Ground-state bootstrap of coupled anharmonic modes

On the whole of ℝ³, with ħ = 1, H = 0.25p_x² + 0.5p_y² + 0.5p_z² + V and
  V = −2x² + 0.5x⁴ + y⁴ + 2z² + z⁴ + 0.25x³z + xyz + yz.
Bound the ground energy E₀ on both sides.

Bounds, including derived ones, are rounded outwards (lower ones down, upper ones up). Widths, growth factors and percentages come from the printed numbers.

The partial derivatives of V are
  V_x = 2x³ + 0.75x²z + yz − 4x
  V_y = 4y³ + xz + z
  V_z = 0.25x³ + 4z³ + xy + y + 4z
Stationarity, ⟨[H, O]⟩ = 0, gives
  O = xp_x: ⟨p_x²⟩ = 4⟨x⁴⟩ + 1.5⟨x³z⟩ + 2⟨xyz⟩ − 8⟨x²⟩
  O = yp_y: ⟨p_y²⟩ = 4⟨y⁴⟩ + ⟨xyz⟩ + ⟨yz⟩
  O = zp_z: ⟨p_z²⟩ = 0.25⟨x³z⟩ + 4⟨z⁴⟩ + ⟨xyz⟩ + ⟨yz⟩ + 4⟨z²⟩
  O = p_x: 2⟨x³⟩ + 0.75⟨x²z⟩ + ⟨yz⟩ − 4⟨x⟩ = 0
  O = p_y: 4⟨y³⟩ + ⟨xz⟩ + ⟨z⟩ = 0
So E₀ = ⟨ε⟩, with ε = 1.5x⁴ + 0.75x³z + 3y⁴ + 3z⁴ + 2.5xyz − 4x² + 2yz + 4z².

Every state has ⟨O†O⟩ ≥ 0, and the ground state also has ⟨O†[H, O]⟩ ≥ 0, as O cannot lower its energy. For O = ∂_x + W, with a polynomial W, these are ⟨P⟩ ≥ 0 and ⟨N⟩ ≥ 0, where
  P = 2xV_x + W² − W_x, N = ½V_xx − 2WV_x + 0.25W_x² + 0.5W_y² + 0.5W_z², and likewise in the other variables, with their own ⟨p²⟩ from above as the first term of P.

From below:
  O = ∂_x + 0.4 + 0.3x + 0.2z + 0.1x² − 0.8y² + 0.2yz − 1.2z²: P₁ = 4.01x⁴ + 1.5x³z − 0.16x²y² + 0.04x²yz − 0.24x²z² + 0.64y⁴ − 0.32y³z + 1.96y²z² − 0.48yz³ + 1.44z⁴ + 0.06x³ + 0.04x²z − 0.48xy² + 2.12xyz − 0.72xz² − 0.32y²z + 0.08yz² − 0.48z³ − 7.83x² + 0.12xz − 0.64y² + 0.16yz − 0.92z² + 0.04x + 0.16z − 0.14
  O = ∂_y + 0.2 − 0.1x + 1.2y + 0.3z − 0.1x² + 0.2xz + 0.1y² − 0.1yz − 0.5z²: P₂ = 0.01x⁴ − 0.04x³z − 0.02x²y² + 0.02x²yz + 0.14x²z² + 0.04xy²z − 0.04xyz² − 0.2xz³ + 4.01y⁴ − 0.02y³z − 0.09y²z² + 0.1yz³ + 0.25z⁴ + 0.02x³ − 0.24x²y − 0.1x²z − 0.02xy² + 1.5xyz + 0.22xz² + 0.24y³ − 0.18y²z − 1.26yz² − 0.3z³ − 0.03x² − 0.24xy + 0.02xz + 1.48y² + 1.68yz − 0.11z² − 0.04x + 0.28y + 0.22z − 1.16
  O = ∂_z + 0.2x + 0.3y + 2.2z + 0.3xy + 0.1y² + 0.2yz + 0.1z²: P₃ = 0.25x³z + 0.09x²y² + 0.06xy³ + 0.12xy²z + 0.06xyz² + 0.01y⁴ + 0.04y³z + 0.06y²z² + 0.04yz³ + 4.01z⁴ + 0.12x²y + 0.22xy² + 2.4xyz + 0.04xz² + 0.06y³ + 0.56y²z + 0.94yz² + 0.44z³ + 0.04x² + 0.12xy + 0.88xz + 0.09y² + 2.32yz + 8.84z² − 0.2y − 0.2z − 2.2
  ε − 0.25P₁ − 0.5P₂ − 0.5P₃ = 0.4925x⁴ + 0.27x³z + 0.005x²y² − 0.02x²yz − 0.01x²z² − 0.03xy³ − 0.08xy²z − 0.01xyz² + 0.1xz³ + 0.83y⁴ + 0.07y³z − 0.475y²z² + 0.05yz³ + 0.51z⁴ − 0.025x³ + 0.06x²y + 0.04x²z + 0.02xy² + 0.02xyz + 0.05xz² − 0.15y³ − 0.11y²z + 0.14yz² + 0.05z³ − 2.0475x² + 0.06xy − 0.48xz − 0.625y² − 0.04yz − 0.135z² + 0.01x − 0.04y − 0.05z + 1.715
This is −1 plus a sum of squares, whose exact Gram matrix has size 10.
Hence E₀ ≥ −1.

From above:
  O = ∂_x + 1.2x: N₄ = −4.8x⁴ − 1.8x³z − 2.4xyz + 12.6x² + 0.75xz − 1.64
  O = ∂_y + 2.9y: N₅ = −23.2y⁴ − 5.8xyz + 6y² − 5.8yz + 4.205
  O = ∂_z + 2.9z: N₆ = −1.45x³z − 23.2z⁴ − 5.8xyz − 5.8yz − 17.2z² + 6.205
  −ε − 0.32N₄ − 0.16N₅ − 0.19N₆ − 0.03V_y + 0.01V_z = 0.036x⁴ + 0.1015x³z + 0.712y⁴ + 1.408z⁴ + 0.0025x³ + 0.298xyz − 0.12y³ + 0.04z³ − 0.032x² + 0.01xy − 0.27xz − 0.96y² + 0.03yz − 0.732z² + 0.01y + 0.01z − 1.32695
This is −1.97 plus a sum of squares, whose exact Gram matrix has size 9.
Hence E₀ ≤ 1.97.

Give weight 1 to x, y and z and weight 2 to each momentum. Both conditions, for all O up to a total weight, and stationarity, for products of two such O, form a semidefinite program in the moments. Its least and greatest ⟨H⟩ bound E₀, and its duals are checked exactly. The width between the bounds is relative to the zero-point energy, E₀ − min V ≈ 3.07.

constraints | free moments | lower | upper | width | seconds
⟨V⟩ with position moments only | 34 | −2.4781 | none | — | 0.02
weight 2, without ⟨O†[H, O]⟩ ≥ 0 | 28 | −0.60 | none | — | 0.04
weight 2 (13 operators) | 46 | −0.60 | 1.77 | 0.77 | 0.05
weight 3 (32 operators) | 134 | 0.48 | 1.25 | 0.25 | 1
weight 4 (71 operators) | 263 | 0.5861 | 0.85 | 0.086 | 24

Trial states give E₀ ≤ 0.69 (Hartree product) and E₀ ≤ 0.5927 (24 oscillator states a variable).

With constraints left out at weight 3, each bound's distance from the opposite end of the best interval, [0.5861, 0.5927], grows by the factor in brackets:

restriction | lower | upper
momenta appear in no product | 0.27 (×2.9) | 1.69 (×1.7)
⟨O†O⟩ only to weight 2 | −0.60 (×11) | 1.75 (×1.8)
no O of weight 3 acts on x | −0.29 (×7.8) | 1.27 (×1.0)
no O of weight 3 acts on y | 0.25 (×3.0) | 1.57 (×1.5)
no O of weight 3 acts on z | 0.30 (×2.6) | 1.44 (×1.3)

The same constraints bound other means. The further columns are uncertified.

mean of | certified at weight 3 | a loose optimum at weight 2, without ⟨O†[H, O]⟩ ≥ 0 | Hartree product state
x | [−1.3, 1.3] | 0.017 | 1.24
y | [−0.01, 0.15] | 0.057 | 0.10
z | [−0.17, 0.11] | −0.034 | −0.14
x² | [0.7, 2.0] | 2.15 | 1.77
y² | [0.276, 0.340] | 0.45 | 0.30
z² | [0.205, 0.247] | 0.28 | 0.22
xy | [−0.05, 0.22] | 0.17 | 0.13
yz | [−0.10, 0.02] | −0.078 | −0.014
xz | [−0.25, −0.05] | −0.25 | −0.17

The covariance of x and y is in [−0.25, 0.42], which leaves its sign open. A Gaussian with variances 0.14, 0.27 and 0.2, centred at (1.3, 0.1, −0.14), gives E₀ ≤ 0.732, above the best upper bound by 4.5% of the zero-point energy. The harmonic approximation min V + ½Σω, with min V ≈ −2.478 and ω ≈ 1.68, 2.34, 3.10, gives 1.082, which is provably too high.